Choosing among the T1 and T2′ conditions

Example 1: CrO₂⁺ (doublet), in 6-31G

CrO₂⁺, linear at the metal. Its nuclei are fixed at these points, in Å:
Cr 0 0 0
O2 0 0 1.59
O3 0 0 −1.59
We keep 17 electrons in 34 localized ROHF/6-31G orbitals of the doublet, and freeze 22 core electrons. Filled in Hartree–Fock: 1 = dx²−y²(Cr), 2 = σ(Cr–O2), 3 = πy(O2–Cr–O3), 4 = σ(Cr–O3), 5 = sp(O2), 6 = px(O2), 7 = sp(O3), 8 = px(O3). Half filled: 9 = py(O2) + py(O3). Empty: 10 = s(Cr), 11 = dxy(Cr), 12 = dxz(Cr), 13 = πy*(O2–Cr–O3), 14 = σ*(O2–Cr–O3). Outer (empty, and beyond the valence shells): 15–26 = s, px, py, pz, px′, py′, pz′, dxy, dyz, dz², dxz, dx²−y² on Cr; 27–30 = s, px, py, pz on O2; 31–34 = s, px, py, pz on O3.

H is the Hamiltonian in these orbitals, defined by its integrals rounded to doubles, and E₀ is its lowest doublet energy, in this finite basis and not the continuum. Energies are in millihartree, measured from the Hartree–Fock energy, rounded to −1192.25424 hartree. Hartree–Fock means the solution that our iterations reach, which need not be the lowest. Bounds are proved, rounding errors included, and other numbers are only computed. The bounds are rounded outwards, and the windows between them come from the printed numbers. A solve can stop short of its optimum, usually by under 0.1 millihartree, so two solves of the same program can differ slightly.

A lower bound L comes from a semidefinite program that writes H − L as a sum of squares, plus terms that vanish at this electron number and spin. The P, Q and G conditions supply the squares O†O in which O is a sum of terms a_p a_q (P), of terms a†_p a†_q (Q), or of terms a†_p a_q and a constant (G). The T2′ condition supplies (C + u)†(C + u) + (C + v)(C + v)†, whose three-body parts cancel. Here C is a sum of cubic terms a†_p a_q a_r, and u and v are sums of single annihilators. The T1 condition supplies C†C + CC† with C a sum of terms a_p a_q a_r. We take the state with S_z = S, and call cubic terms doublet or quartet as they change S_z by ½ or 3/2. The quartet part of T2′ has no u or v, so it is plain T2. The dual program minimizes the energy over one- and two-electron density matrices that give the vanishing terms a zero mean and no allowed square a negative one. No real state need have these relaxed density matrices. A square's mean is a quadratic form in its coefficients, so each condition says that this form's matrix has no negative eigenvalue. To write it, we normal-order the terms with respect to Hartree–Fock, and count distinct products of spin-orbital operators as orthonormal.

An upper bound comes from a trial state, for which we try two or more choices of orbitals and starting point, suggested by a rough solve with the whole T2′ doublet, and keep the most promising. Apart from the bound, we compute the state's second-order perturbation correction, from a random sample of its terms if there are too many to sum.

A selected-CI trial state of about 1 million determinants in natural orbitals gives E₀ ≤ −590.5, and second-order perturbation theory would lower its energy by 15.1. P and G alone give E₀ ≥ −819.0, so the window between the bounds is 228.5 wide.

P, Q, G and the whole T2′ doublet give E₀ ≥ −622.0, a window of 31.5. With all of T1 and the T2 quartet as well, E₀ ≥ −619.6, a window of 29.1.

In full, the cubic conditions have 38148 rows (T1 doublet), 11968 rows (T1 quartet), 116756 rows (T2′ doublet) and 38148 rows (T2 quartet), one for each independent cubic term. We now start again without them, and add only some at a time, chosen by where their three orbital indices lie. Each round tries several additions, and keeps the one that gains most per new row. We stop after nine rounds, or sooner if we have fewer than four additions to try, or if what is left to gain is under 3% of the rise from our first bound to the whole T2′ doublet's. The sets of orbitals are these.
set | what it holds | orbitals
occupied | the filled and half-filled orbitals | 1–9
Cr | the orbitals that involve Cr | 1–4, 10–26
valence | the valence orbitals | 1–14
correlated | the half-filled orbitals and those whose occupation changes most in the trial state | 1–5, 7, 9, 11–14

Before trying a change, we find the lowest and the fifth-lowest eigenvalue of the enlarged matrix at the present relaxed density matrices, in thousandths. A negative eigenvalue is a violation, and any above −0.05 is shown as 0.

For each cubic condition we consider all its rows, those with a repeated index, and those with at least one, two or three indices in each set. A round's candidates are the ones that would add at least 20 rows and at least 25% to our cubic rows, with only one of each size for each condition. If there are more than nine, we make a quick estimate of the lowest eigenvalue with each, and try the six with the lowest ratio of that to √(new rows), and three others at random. We also try Q in every round until we add it.

Round 1. We try Q and 9 of the 55 candidates.
addition | new rows | lowest eigenvalue | fifth
(a) Q, in full | 2278 | −317.2 | −40.0
(b) T1 doublet, all three indices in the occupied set | 648 | −152.7 | 0
(c) T1 doublet, all three indices in the valence set | 2548 | −309.4 | −245.0
(d) T1 doublet, all three indices in the correlated set | 1210 | −196.9 | −146.2
(e) T1 doublet, at least two indices in the correlated set | 9306 | −231.4 | −231.3
(f) T1 doublet, a repeated index | 2244 | −236.2 | −235.7
(g) T2′ doublet, all three indices in the occupied set | 2106 | −317.1 | −296.9
(h) T2′ doublet, all three indices in the correlated set | 3872 | −256.3 | −245.6
(i) T2 quartet, all three indices in the occupied set | 648 | −59.8 | −48.5
(j) T2 quartet, all three indices in the Cr set | 8820 | −12.8 | −6.9
Gains (here and below, from the unrounded bounds), largest first: (a) 75.6, (c) 49.2, (e) 48.0, (h) 42.5, (f) 21.6, (g) 19.8, (d) 11.6, (b) 0.53, (i) 0.43, (j) 0.13.
We add (a), which gives E₀ ≥ −743.3, a window of 152.8.

Round 2, with 2278 rows of Q. We try 9 of the 55 candidates.
addition | new rows | lowest eigenvalue | fifth
(a) T1 doublet, all three indices in the valence set | 2548 | −46.1 | −26.1
(b) T1 doublet, all three indices in the correlated set | 1210 | −41.7 | −14.5
(c) T1 quartet, at least two indices in the correlated set | 2860 | −17.9 | −8.5
(d) T2′ doublet, all three indices in the Cr set | 27342 | −52.5 | −33.1
(e) T2′ doublet, all three indices in the valence set | 8036 | −116.5 | −84.3
(f) T2′ doublet, all three indices in the correlated set | 3872 | −82.5 | −48.9
(g) T2′ doublet, at least two indices in the correlated set | 28666 | −119.4 | −88.6
(h) T2 quartet, all three indices in the valence set | 2548 | −32.2 | −26.7
(i) T2 quartet, in full | 38148 | −36.2 | −30.2
Gains, largest first: (g) 56.6, (e) 32.4, (i) 18.9, (d) 9.4, (f) 9.0, (h) 4.6, (a) 3.1, (b) 0.87, (c) 0.45.
We add (e), which gives E₀ ≥ −710.9, a window of 120.4.

Round 3, with 2278 rows of Q and 8036 rows of T2′ doublet. We try 9 of the 44 candidates.
addition | new rows | lowest eigenvalue | fifth
(a) T1 doublet, at least two indices in the occupied set | 6498 | −26.6 | −1.2
(b) T1 doublet, all three indices in the Cr set | 8820 | −31.3 | 0
(c) T1 doublet, all three indices in the valence set | 2548 | −27.3 | 0
(d) T1 doublet, at least two indices in the valence set | 14028 | −30.1 | −4.1
(e) T1 doublet, at least two indices in the correlated set | 9306 | −29.7 | −3.4
(f) T1 doublet, a repeated index | 2244 | −24.8 | −1.7
(g) T1 doublet, in full | 38148 | −33.5 | −5.2
(h) T2 quartet, at least two indices in the correlated set | 9306 | −6.0 | −3.0
(i) T2 quartet, a repeated index | 2244 | −0.6 | −0.1
Gains, largest first: (g) 10.9, (d) 3.3, (e) 1.1, (b) 0.44, (f) 0.39, (c) 0.25, (a) 0.23, (h) 0.01, (i) 0.00.
We add (g), which gives E₀ ≥ −700.0, a window of 109.5.

Round 4, with 2278 rows of Q, 8036 rows of T2′ doublet and 38148 rows of T1 doublet. We try 9 of the 18 candidates.
addition | new rows | lowest eigenvalue | fifth
(a) T1 quartet, in full | 11968 | −0.9 | −0.3
(b) T2′ doublet, at least two indices in the occupied set | 14400 | −11.7 | −9.6
(c) T2′ doublet, at least one index in the occupied set | 62820 | −24.0 | −22.5
(d) T2′ doublet, at least two indices in the Cr set | 72960 | −19.4 | −16.9
(e) T2′ doublet, at least one index in the Cr set | 102648 | −25.3 | −23.4
(f) T2′ doublet, at least two indices in the valence set | 35000 | −20.3 | −18.8
(g) T2′ doublet, at least one index in the valence set | 85120 | −28.3 | −25.9
(h) T2′ doublet, at least two indices in the correlated set | 21560 | −15.5 | −14.1
(i) T2′ doublet, at least one index in the correlated set | 72820 | −26.4 | −23.2
Gains, largest first: (g) 78.9, (c) 69.0, (i) 67.3, (e) 61.1, (f) 61.1, (d) 36.7, (h) 27.7, (b) 27.2, (a) 0.06.
We add (b), which gives E₀ ≥ −672.9, a window of 82.4.

Round 5, with 2278 rows of Q, 22436 rows of T2′ doublet and 38148 rows of T1 doublet. We try 9 of the 14 candidates.
addition | new rows | lowest eigenvalue | fifth
(a) T2′ doublet, at least one index in the occupied set | 48420 | −12.8 | −10.9
(b) T2′ doublet, all three indices in the Cr set | 23556 | −7.1 | −6.0
(c) T2′ doublet, at least one index in the Cr set | 90008 | −15.9 | −13.6
(d) T2′ doublet, at least two indices in the valence set | 20600 | −11.9 | −9.1
(e) T2′ doublet, at least one index in the valence set | 70720 | −17.4 | −14.9
(f) T2′ doublet, at least one index in the correlated set | 59100 | −16.3 | −13.9
(g) T2′ doublet, in full | 94320 | −17.6 | −15.2
(h) T2 quartet, at least one index in the valence set | 30548 | −5.9 | −1.1
(i) T2 quartet, at least one index in the correlated set | 26510 | −5.8 | −1.0
Gains, largest first: (g) 53.1, (e) 51.8, (c) 49.9, (f) 47.9, (a) 41.8, (d) 33.9, (b) 16.3, (h) 1.2, (i) 0.78.
We add (d), which gives E₀ ≥ −638.9, a window of 48.4.

Round 6, with 2278 rows of Q, 43036 rows of T2′ doublet and 38148 rows of T1 doublet. We try 9 of the 12 candidates.
addition | new rows | lowest eigenvalue | fifth
(a) T2′ doublet, at least one index in the occupied set | 32220 | −4.7 | −4.4
(b) T2′ doublet, at least one index in the Cr set | 69408 | −4.6 | −3.9
(c) T2′ doublet, at least one index in the valence set | 50120 | −5.5 | −5.2
(d) T2′ doublet, at least one index in the correlated set | 39380 | −4.8 | −4.3
(e) T2′ doublet, in full | 73720 | −5.9 | −5.5
(f) T2 quartet, at least two indices in the Cr set | 25746 | 0 | 0
(g) T2 quartet, at least one index in the Cr set | 36120 | −2.0 | 0
(h) T2 quartet, at least one index in the valence set | 30548 | −2.0 | 0
(i) T2 quartet, at least one index in the correlated set | 26510 | −2.0 | 0
Gains, largest first: (e) 19.2, (c) 17.9, (b) 16.0, (a) 14.5, (d) 14.5, (f) 0.00, (g) 0.00, (h) 0.00, (i) 0.00.
We add (a), which gives E₀ ≥ −624.5, a window of 34.0.

Example 2: BeGe at 2.35 Å (triplet), in 6-31G

The definitions and methods carry over from above, with every symbol now referring to this example.

BeGe, with its nuclei 2.35 Å apart along z. We keep 6 electrons in 21 localized ROHF/6-31G orbitals of the triplet, and freeze 30 core electrons. Filled in Hartree–Fock: 1 = σ(Be–Ge), 2 = s(Ge). Half filled: 3 = πx(Be–Ge), 4 = πy(Be–Ge). Empty: 5 = pz(Be), 6 = πx*(Be–Ge), 7 = πy*(Be–Ge), 8 = σ*(Be–Ge). Outer (empty, and beyond the valence shells): 9–12 = s, px, py, pz on Be; 13–21 = s, px, py, pz, dxy, dyz, dz², dxz, dx²−y² on Ge.

H is the Hamiltonian in these orbitals, defined by its integrals rounded to doubles, and E₀ is its lowest triplet energy, in this finite basis and not the continuum. Energies are in millihartree, measured from the Hartree–Fock energy, rounded to −2089.56509 hartree.

A selected-CI trial state of about 160,000 determinants in natural orbitals gives E₀ ≤ −87.0, and second-order perturbation theory would lower its energy by less than 0.01. P and G alone give E₀ ≥ −105.1, so the window between the bounds is 18.1 wide.

P, Q, G and the whole T2′ doublet give E₀ ≥ −87.9, a window of 0.9. All of T1 and the T2 quartet add less than 0.1 to that.

In full, the cubic conditions have 8820 rows (T1 doublet), 2660 rows (T1 quartet), 27342 rows (T2′ doublet) and 8820 rows (T2 quartet), one for each independent cubic term. The sets of orbitals are these.
set | what it holds | orbitals
occupied | the filled and half-filled orbitals | 1–4
empty | the empty orbitals | 5–21
Ge | the orbitals that involve Ge | 1–4, 6–8, 13–21
correlated | the half-filled orbitals and those whose occupation changes most in the trial state | 1–8

Round 1. We try Q and 9 of the 54 candidates.
addition | new rows | lowest eigenvalue | fifth
(a) Q, in full | 861 | −31.9 | 0
(b) T1 doublet, all three indices in the occupied set | 48 | −12.0 | 0
(c) T1 doublet, at least two indices in the occupied set | 796 | −17.7 | −14.9
(d) T1 doublet, all three indices in the correlated set | 448 | −30.1 | −28.1
(e) T1 quartet, all three indices in the correlated set | 112 | −18.6 | −2.1
(f) T2′ doublet, all three indices in the occupied set | 176 | −17.4 | 0
(g) T2′ doublet, all three indices in the correlated set | 1472 | −62.4 | −28.9
(h) T2′ doublet, at least two indices in the correlated set | 8856 | −69.0 | −34.4
(i) T2 quartet, at least two indices in the Ge set | 7600 | −28.8 | −10.3
(j) T2 quartet, all three indices in the correlated set | 448 | −27.0 | −8.6
Gains (here and below, from the unrounded bounds), largest first: (h) 15.6, (g) 8.3, (i) 5.3, (a) 3.1, (d) 2.4, (j) 2.3, (c) 0.34, (e) 0.32, (f) 0.12, (b) 0.07.
We add (g), which gives E₀ ≥ −96.8, a window of 9.8.

Round 2, with 1472 rows of T2′ doublet. We try Q and 9 of the 47 candidates.
addition | new rows | lowest eigenvalue | fifth
(a) Q, in full | 861 | −3.9 | 0
(b) T1 doublet, all three indices in the correlated set | 448 | −2.6 | 0
(c) T1 doublet, in full | 8820 | −6.7 | −4.2
(d) T1 quartet, at least one index in the occupied set | 1300 | −1.5 | 0
(e) T1 quartet, all three indices in the Ge set | 1120 | −4.2 | −3.5
(f) T1 quartet, at least two indices in the correlated set | 840 | −3.4 | −2.1
(g) T2′ doublet, at least two indices in the occupied set | 1820 | −6.2 | −3.7
(h) T2′ doublet, at least one index in the occupied set | 11596 | −15.4 | −5.8
(i) T2′ doublet, at least two indices in the correlated set | 7384 | −12.5 | −5.8
(j) T2 quartet, at least one index in the correlated set | 6792 | −2.7 | −2.1
Gains, largest first: (h) 8.2, (i) 7.3, (g) 3.5, (j) 1.2, (c) 0.88, (a) 0.43, (e) 0.03, (f) 0.02, (b) 0.01, (d) 0.01.
We add (g), which gives E₀ ≥ −93.3, a window of 6.3.

Round 3, with 3292 rows of T2′ doublet. We try Q and 9 of the 41 candidates.
addition | new rows | lowest eigenvalue | fifth
(a) Q, in full | 861 | −1.6 | 0
(b) T1 quartet, at least two indices in the correlated set | 840 | −1.9 | −0.9
(c) T2′ doublet, at least one index in the occupied set | 9776 | −7.7 | −2.5
(d) T2′ doublet, all three indices in the Ge set | 9792 | −5.3 | −1.8
(e) T2′ doublet, at least one index in the Ge set | 23702 | −8.3 | −2.9
(f) T2′ doublet, at least two indices in the correlated set | 5564 | −5.8 | −2.4
(g) T2′ doublet, at least one index in the correlated set | 17628 | −8.3 | −2.9
(h) T2 quartet, at least one index in the occupied set | 4196 | −1.2 | −0.5
(i) T2 quartet, all three indices in the Ge set | 3840 | −0.2 | 0
(j) T2 quartet, a repeated index | 840 | 0 | 0
Gains, largest first: (e) 5.4, (g) 5.3, (c) 4.7, (f) 3.8, (d) 3.4, (a) 0.08, (h) 0.08, (b) 0.01, (i) 0.00, (j) 0.00.
We add (f), which gives E₀ ≥ −89.5, a window of 2.5.

Round 4, with 8856 rows of T2′ doublet. We try Q and 9 of the 32 candidates.
addition | new rows | lowest eigenvalue | fifth
(a) Q, in full | 861 | −0.2 | 0
(b) T1 doublet, at least two indices in the correlated set | 2840 | 0 | 0
(c) T1 doublet, in full | 8820 | −0.3 | −0.2
(d) T2′ doublet, at least one index in the occupied set | 6032 | −1.9 | −0.5
(e) T2′ doublet, in full | 18486 | −2.1 | −0.7
(f) T2′ doublet, all three indices in the Ge set | 7146 | −1.7 | −0.5
(g) T2′ doublet, at least two indices in the Ge set | 15282 | −1.9 | −0.6
(h) T2′ doublet, at least one index in the Ge set | 18170 | −2.1 | −0.7
(i) T2′ doublet, at least one index in the correlated set | 12064 | −2.1 | −0.7
(j) T2 quartet, at least two indices in the correlated set | 2840 | −0.1 | 0
Gains, largest first: (e) 1.6, (h) 1.6, (g) 1.5, (i) 1.5, (d) 1.2, (f) 1.2, (a) 0.00, (b) 0.00, (c) 0.00, (j) 0.00.
We add (d), which gives E₀ ≥ −88.3, a window of 1.3.